Bound states of a network with nine attractive vertices and one lead

The wires are CD, DE, IJ, IK, JL of length 1; AB, AH, BC, DF, DG, FH, FI, GL of length 2. A half-infinite lead starts at G. A continuous ψ has the energy ∫ψ′² + Σαψ(vertex)², with α = −1 at A, B, C, D, H, I, J, K and L; α = 0 at E, F and G. Count the levels λ = −κ² below the continuum, and bound them.

Bounds on λ and κ are rounded outwards (lower ones down, upper ones up), and for the supersolution κ coth κℓ is rounded down and κ/sinh κℓ up. Percentages and factors come from the printed bounds, and are rounded up.

For given vertex values, named after the vertices, the least energy is approached with ψ linear on the wires and nearly constant on the leads:

C²/2 + 2D² + E² + 3F²/2 + G² + 3I²/2 + J² + L²/2 − AB − AH − BC − 2CD − 2DE − DF − DG − FH − FI − GL − 2IJ − 2IK − 2JL
= (E − D)² + (1/2)(C − B − 2D)² − (1/2)(B + A + 2D)² + (1/2)(A + 2D − H)² + (G − D/2 − L/2)² − (1/2)(H − 2D + F)² + (3/4)(D − 2F − L/3)² − (F + I/2 + L/2)² + (J − I − L)² − (7/12)(L + 9I/7)² + (12/7)(I − 7K/12)² − (7/12)K².

With five negative squares, there are exactly five negative levels.

Cutting every wire at its midpoint lowers all levels, and forcing ψ = 0 at a vertex's neighbours raises the lowest. Either way, each attractive vertex is left at the centre of a star, whose κ solves one equation.

vertex | cut star | pinned star
A, B, H | κ[2 tanh(κ)] = 1, κ ≤ 0.772 | unbound: Σ1/ℓ = 1 ≥ 1
C, L | κ[tanh(κ/2) + tanh(κ)] = 1, κ ≤ 0.888 | unbound: Σ1/ℓ = 3/2 ≥ 1
D | κ[2 tanh(κ/2) + 2 tanh(κ)] = 1, κ ≤ 0.602 | unbound: Σ1/ℓ = 3 ≥ 1
I | κ[2 tanh(κ/2) + tanh(κ)] = 1, κ ≤ 0.745 | unbound: Σ1/ℓ = 5/2 ≥ 1
J | κ[2 tanh(κ/2)] = 1, κ ≤ 1.044 | unbound: Σ1/ℓ = 2 ≥ 1
K | κ[tanh(κ/2)] = 1, κ ≤ 1.544 | unbound: Σ1/ℓ = 1 ≥ 1

So λ₁ ≥ −2.39. No pinned star binds, though the network does.

For given vertex values, the least energy plus κ²∫ψ² is a quadratic form. Its matrix Q has the diagonal α + κ×(leads) + Σκ coth κℓ and the off-diagonals −κ/sinh κℓ. At κ = 1.05, (κ coth κℓ, κ/sinh κℓ) is (1.343, 0.838) for ℓ = 1; (1.081, 0.262) for ℓ = 2. Rounded down and applied to (1, 1, 1, 1, 1, 1, 1, 1, 8, 6, 20, 4), Q gives

A: 1.162×1 − 0.262×(1 + 1) = 0.638
B: 1.162×1 − 0.262×(1 + 1) = 0.638
C: 1.424×1 − 0.262×1 − 0.838×1 = 0.324
D: 3.848×1 − 0.838×(1 + 1) − 0.262×(1 + 1) = 1.648
E: 1.343×1 − 0.838×1 = 0.505
F: 3.243×1 − 0.262×(1 + 1 + 8) = 0.623
G: 3.212×1 − 0.262×(1 + 4) = 1.902
H: 1.162×1 − 0.262×(1 + 1) = 0.638
I: 2.767×8 − 0.262×1 − 0.838×(6 + 20) = 0.086
J: 1.686×6 − 0.838×(8 + 4) = 0.06
K: 0.343×20 − 0.838×8 = 0.156
L: 1.424×4 − 0.262×1 − 0.838×6 = 0.406

Such a positive vector with no negative row (a supersolution) makes Q positive semidefinite, so λ₁ ≥ −1.1025. In general Q has one negative pivot for each level below −κ². Take the pivots from A to L.

At κ = 1.038 they are 1.14, 1.08, 1.34, 3.29, 1.12, 3.19, 3.15, 1.06, 2.72, 1.41, 0.028, 0.032, and at 1.037 the negative one is L's −0.013, so −1.0775 ≤ λ₁ ≤ −1.0753.
At κ = 0.718 they are 0.608, 0.393, 0.637, 1.61, 0.643, 2.27, 2.17, 0.0086, 1.37, 0.714, −0.988, 0.376, and at 0.717 the negative ones are H's −0.0045 and K's −0.13, so −0.5156 ≤ λ₂ ≤ −0.5140.
At κ = 0.553 they are 0.378, −0.069, 3.24, 2.30, 0.707, 1.95, 1.81, 0.180, 1.79, 0.696, −0.769, 1.1×10⁻⁵, and at 0.552 the negative ones are B's −0.072, K's −0.77 and L's −0.0027, so −0.3059 ≤ λ₃ ≤ −0.3047.
At κ = 0.504 they are 0.318, −0.249, 1.47, 1.86, 0.588, 1.80, 1.63, −0.044, 1.75, 0.640, −0.877, 0.0099, and at 0.503 the negative ones are B's −0.25, H's −0.050, K's −0.88 and L's −0.0014, so −0.2541 ≤ λ₄ ≤ −0.2530.
At κ = 0.161 they are 0.034, −7.00, 0.560, 0.282, −2.51, 1.90, 1.48, −0.030, 3.71, 0.750, −0.354, 0.026, and at 0.16 the negative ones are B's −7.1, E's −2.5, H's −0.032, K's −0.37 and L's −0.012, so −0.02593 ≤ λ₅ ≤ −0.02560.

Against those upper bounds, κ² of the deepest cut stars overstates the binding energies by at most a factor of 2.3, a factor of 2.2, a factor of 2.6, a factor of 3.2 and a factor of 24, and the supersolution, with κ set just above the numerical ground state's, overstates the first by at most 2.6%.

With R the inverse of the zero-energy form's matrix, changing one α by −1/Rᵥᵥ makes that form singular, and a level passes through zero.

vertex | α | Rᵥᵥ | the count becomes
A | −1 | −10/7 | 4 for α ≥ −3/10 ≈ −0.300
B | −1 | −48/7 | 4 for α ≥ −41/48 ≈ −0.854
C | −1 | −10/7 | 4 for α ≥ −3/10 ≈ −0.300
D | −1 | −24/7 | 4 for α ≥ −17/24 ≈ −0.708
E | 0 | −17/7 | 4 for α ≥ 7/17 ≈ 0.412
F | 0 | −10/7 | 4 for α ≥ 7/10 ≈ 0.700
G | 0 | 2/7 | 6 for α < −7/2
H | −1 | −48/7 | 4 for α ≥ −41/48 ≈ −0.854
I | −1 | 0 | 5 for every α
J | −1 | −5/7 | 4 for α ≥ 2/5
K | −1 | −12/7 | 4 for α ≥ −5/12 ≈ −0.417
L | −1 | −12/7 | 4 for α ≥ −5/12 ≈ −0.417